Building a superpotential for a Cornell potential with a Gaussian contact term for bottom–charm mesons, one function at a time

In the continuum in three dimensions, H = −0.4∇² + V(r), in GeV and GeV⁻¹, for a reduced mass of 1.25, with V(r) = −0.5/r + 0.18r − 0.6e^(−r²). Bound the lowest level E with ℓ = 2 and with ℓ = 4 by factorizing H. Errors are relative to the kinetic energy.

Bounds are rounded outwards (lower ones down, upper ones up). Errors come from the printed numbers, unless stated otherwise.

For ℓ = 2 and any φ(r), let A = d/dr − 3/r + φ. On reduced radial functions H = 0.4A†A + L, where L = V + 0.4(φ′ + 6φ/r − φ²), so E ≥ inf L (Barta), as A†A ≥ 0. If the solution of Au = 0 has a finite norm and energy, it gives the upper bound ⟨L⟩. Maximizing inf L is a convex problem. Of 32 candidate terms, each step adds the one that does best and can be rounded and proved in interval arithmetic, with near ties going to the shorter formula. A few of the others, picked by rank, are compared with it, using unrounded and uncertified optima. The tables give each step's bounds, L at a few radii, and the time to round and prove the lower bound. Errors are measured from the middle of the node count's interval.

1. Alone, √(1 + r) leaves an error of 5.7%. Using a constant instead would make it 3.1 times as large, and using 1/(10 + r) instead would make it 4.4 times as large. With φ = 0.47√(1 + r), L = −0.5/r − 0.08836 + 0.09164r + 1.128√(1 + r)/r + 0.094/√(1 + r) − 0.6e^(−r²) ≥ 0.816, tightest at r ≈ 3.3. Here u = r³ exp(−47(1 + r)^(3/2)/150).
2. Adding r e^(−0.5r) removes 89% of the error. That gain would be 89% as large with r/(4 + r²), 48% with √(10 + r) and under 1% with 1/r. With φ = 0.549√(1 + r) − 0.253r e^(−0.5r), L = −0.5/r − 0.1205604 + 0.0594396r + 1.3176√(1 + r)/r + 0.1098/√(1 + r) + 0.1111176r√(1 + r)e^(−0.5r) − 0.7084e^(−0.5r) + 0.0506r e^(−0.5r) − 0.0256036r²e^(−r) − 0.6e^(−r²) ≥ 0.8363, tightest at r ≈ 1.2 and 4.0. Here u = r³ exp(−0.366(1 + r)^(3/2) − 1.012e^(−0.5r) − 0.506r e^(−0.5r)).
3. Adding r e^(−r²) removes 64% of the error. That gain would be 84% as large with a constant, 82% with 1/r and 73% with r e^(−0.1r). With φ = 0.5513√(1 + r) − 0.267r e^(−0.5r) + 0.1r e^(−r²), φ′ = 0.27565/√(1 + r) + 0.1335(r − 2)e^(−0.5r) + 0.1(1 − 2r²)e^(−r²) and L ≥ 0.83784, tightest at r ≈ 1.6, 3.2 and 4.8.

A validated node count gives 0.8387240 < E < 0.8387241, with a kinetic energy near 0.398.
step | lower | error | upper | error | L(1) | L(2.3) | L(3.3) | L(4.5) | L(6) | time
1 | 0.816 | 5.7% | 0.8400 | 0.32% | 0.944 | 0.845 | 0.817 | 0.841 | 0.911 | 30 ms
2 | 0.8363 | 0.61% | 0.838743 | 0.0048% | 0.8461 | 0.8428 | 0.8367 | 0.8365 | 0.8406 | 70 ms
3 | 0.83784 | 0.22% | 0.838740 | 0.0040% | 0.8896 | 0.83948 | 0.83786 | 0.83791 | 0.84003 | 0.4 s

Refitting without one term multiplies the final unrounded error by ∞ (√(1 + r)), 25 (r e^(−0.5r)) and 2.6 (r e^(−r²)). At step 3 the dual optimum (uncertified), the lowest-energy distribution that these terms can't rule out, puts probabilities 0.14, 0.61 and 0.25 at r ≈ 1.55, 3.23 and 4.80. Its ⟨r⟩ ≈ 3.39 and ⟨V⟩ ≈ 0.436 compare with the true 3.39 and 0.441.

For ℓ = 4, L = V + 0.4(φ′ + 10φ/r − φ²).

1. Alone, √(1 + r) leaves an error of 4.8%. Using a constant instead would make it 2.6 times as large, and using 1/(20 + r) instead would make it 3.4 times as large. With φ = 0.46√(1 + r), L = −0.5/r − 0.08464 + 0.09536r + 1.84√(1 + r)/r + 0.092/√(1 + r) − 0.6e^(−r²) ≥ 1.23, tightest at r ≈ 4.8. Here u = r⁵ exp(−23(1 + r)^(3/2)/75).
2. Adding r e^(−0.5r) removes 94% of the error. That gain would be 98% as large with r/(4 + r²). With φ = 0.516√(1 + r) − 0.341r e^(−0.5r), L = −0.5/r − 0.1065024 + 0.0734976r + 2.064√(1 + r)/r + 0.1032/√(1 + r) + 0.1407648r√(1 + r)e^(−0.5r) − 1.5004e^(−0.5r) + 0.0682r e^(−0.5r) − 0.0465124r²e^(−r) − 0.6e^(−r²) ≥ 1.2525, tightest at r ≈ 3.4 and 5.5. Here u = r⁵ exp(−0.344(1 + r)^(3/2) − 1.364e^(−0.5r) − 0.682r e^(−0.5r)).
3. Adding r/(400 + r²) removes 58% of the error. That gain would be 94% as large with r/√(1 + r²). With φ = 0.29√(1 + r) − 0.087r e^(−0.5r) + 38.35r/(400 + r²), φ′ = 0.145/√(1 + r) + 0.0435(r − 2)e^(−0.5r) − 38.35(20 + r)(r − 20)/(400 + r²)² and L ≥ 1.25326, tightest at r ≈ 3.7 and 5.9.

A validated node count gives 1.25381191 < E < 1.25381192, with a kinetic energy near 0.491.
step | lower | error | upper | error | L(2) | L(3.7) | L(4.8) | L(6) | L(8) | time
1 | 1.23 | 4.8% | 1.2558 | 0.40% | 1.492 | 1.254 | 1.230 | 1.250 | 1.336 | 20 ms
2 | 1.2525 | 0.27% | 1.253837 | 0.0051% | 1.2790 | 1.2528 | 1.2529 | 1.2531 | 1.2708 | 80 ms
3 | 1.25326 | 0.11% | 1.2538157 | 0.00077% | 1.2682 | 1.25331 | 1.25351 | 1.25327 | 1.25963 | 0.1 s

At step 3 the dual optimum (uncertified), the lowest-energy distribution that these terms can't rule out, puts probabilities 0.002, 0.482 and 0.516 at r ≈ 1.09, 3.72 and 5.91. Its ⟨r⟩ ≈ 4.84 and ⟨V⟩ ≈ 0.762 compare with the true 4.85 and 0.763.

These factorizations alone put the excitation energy between 0.4145 and 0.4160.